Delsarte–Yudin bounds for 73 particles on the sphere S³ with the flat-topped repulsion exp(−(r/0.8)⁴)

N = 73 classical particles lie on the unit sphere in ℝ⁴, and r is the chord between two. The energy E sums exp(−(r/0.8)⁴) over all 2628 pairs, and E₀ is its minimum. Particles may coincide.

Bounds are rounded outwards (lower ones down, upper ones up). Gaps and the slack on the trial come from the printed bounds, and shares of the slack are rounded so that they add up.

Write exp(−(r/0.8)⁴) as f(t), with t = x·y = 1 − r²/2. The zonal polynomials of S³ are P₁ = t, P₂ = (4t² − 1)/3, P₃ = 2t³ − t, P₄ = (16t⁴ − 12t² + 1)/5, P₅ = (16t⁵ − 16t³ + 3t)/3, … By the addition theorem, each structure factor S_k = 1 + (2/73) Σ_pairs P_k(t) is a sum of squares. For h = Σ c_k P_k,
E = 2664.5 c₀ − 36.5 h(1) + Σ_pairs (f − h) + 36.5 Σ_(k≥1) c_k S_k,
so E₀ ≥ 2664.5 c₀ − 36.5 h(1) if h ≤ f and c₁, c₂, … ≥ 0. Numerically f = 0.0937 + 0.288 P₁ + 0.407 P₂ + 0.344 P₃ + 0.147 P₄ − 0.0454 P₅ − 0.131 P₆ − 0.108 P₇ + … The negative P₅ term rules out h = f.

Linear programs find h, and interval arithmetic proves h ≤ f. The dual optimum (uncertified) gives a particle w partners at each contact point t, and its first negative S_k shows the least degree worth trying next.
degree | t (w) with w ≥ 0.01 | f(t) | lower bound | next S_k ≤ −0.002 (k ≤ 20) | seconds
1 | −0.014 (72) | 4×10⁻⁵ | 0.1 | S₂ = −23 | 0.04
2 | −1 (14.2), 0.229 (57.8) | <10⁻¹², 0.003 | 6 | S₃ = −25 | 0.04
3 | −0.511 (35.4), 0.467 (36.6) | 2×10⁻¹⁰, 0.062 | 83.6 | S₄ = −13 | 0.04
4 | −1 (4), −0.377 (34.4), 0.442 (31.3), 1 (2.2) | <10⁻¹², 9×10⁻⁹, 0.048, 1 | 134.49 | S₅ = −3.2 | 0.05
5 | −1 (3.7), −0.408 (32.9), 0.408 (32.9), 1 (2.7) | <10⁻¹², 4×10⁻⁹, 0.033, 1 | 135.96 | – | 0.05

The best of 300 descents puts the particles on 20 sites, to within r = 0.02: 13 sites holding 4 and 7 sites holding 3. Between sites t runs from −1 to 0.484. Its S_k start 0.012, 0.020, 0.074, 0.45, 0.42, 16, 0.29. Its verified energy gives 135.96 ≤ E₀ ≤ 142.21. Random positions average 246.2, so the correlation energy (the amount that the upper bound saves) is 104.0. Relative to the correlation energy, the gap is 137% at degree 1, 131% at 2, 56% at 3, 7.4% at 4 and 6.0% at 5.

A short certificate is exactly
h = 0.0645 + 0.211 P₁ + 0.304 P₂ + 0.265 P₃ + 0.131 P₄ + 0.024 P₅,
with h ≤ f proved on 14 subintervals. It has h(1) = 0.9995 against f(1) = 1, so E₀ ≥ 135.37. Its slack on the trial is 6.84. From unrounded values, the S_k supply 51.7% of that, including S₂ (3.3%), S₃ (10.4%), S₄ (31.3%) and S₅ (5.4%). The table shares out the rest, assigning the trial's pairs to the nearest local minimum of f − h.
t | P₁, P₂, P₃, P₄, P₅ | f | h | pairs | share of slack
−1 | −1, 1, −1, 1, −1 | <10⁻¹² | −0.0005 | 132 | 1.3%
−0.405 | −0.405, −0.115, 0.272, −0.108, −0.109 | 4×10⁻⁹ | −0.0004 | 1200 | 15.3%
0.408 | 0.408, −0.111, −0.272, −0.111, 0.106 | 0.0326 | 0.0326 | 1197 | 31.0%
1 | 1, 1, 1, 1, 1 | 1.0000 | 0.9995 | 99 | 0.7%

The same h gives E₀ ≥ 0.03225N² − 0.49975N for every N.
N | lower | trial's sites × occupancy | upper
71 | 127.09 | 11×4 + 9×3 | 133.84
72 | 131.20 | 1×5 + 10×4 + 9×3 | 138.73
73 | 135.37 | 13×4 + 7×3 | 142.21
74 | 139.61 | 1×5 + 12×4 + 7×3 | 147.17
75 | 143.92 | 15×4 + 5×3 | 150.87

Must particles come close? If all pairs have r ≥ r₀, h ≤ f is only needed there, and degree 20 gives E ≥ 136.41 for r₀ = 0.05, E ≥ 137.76 for r₀ = 0.1 and E ≥ 146.80 for r₀ = 0.2. The last exceeds the upper bound, so every ground state has a pair with r < 0.2.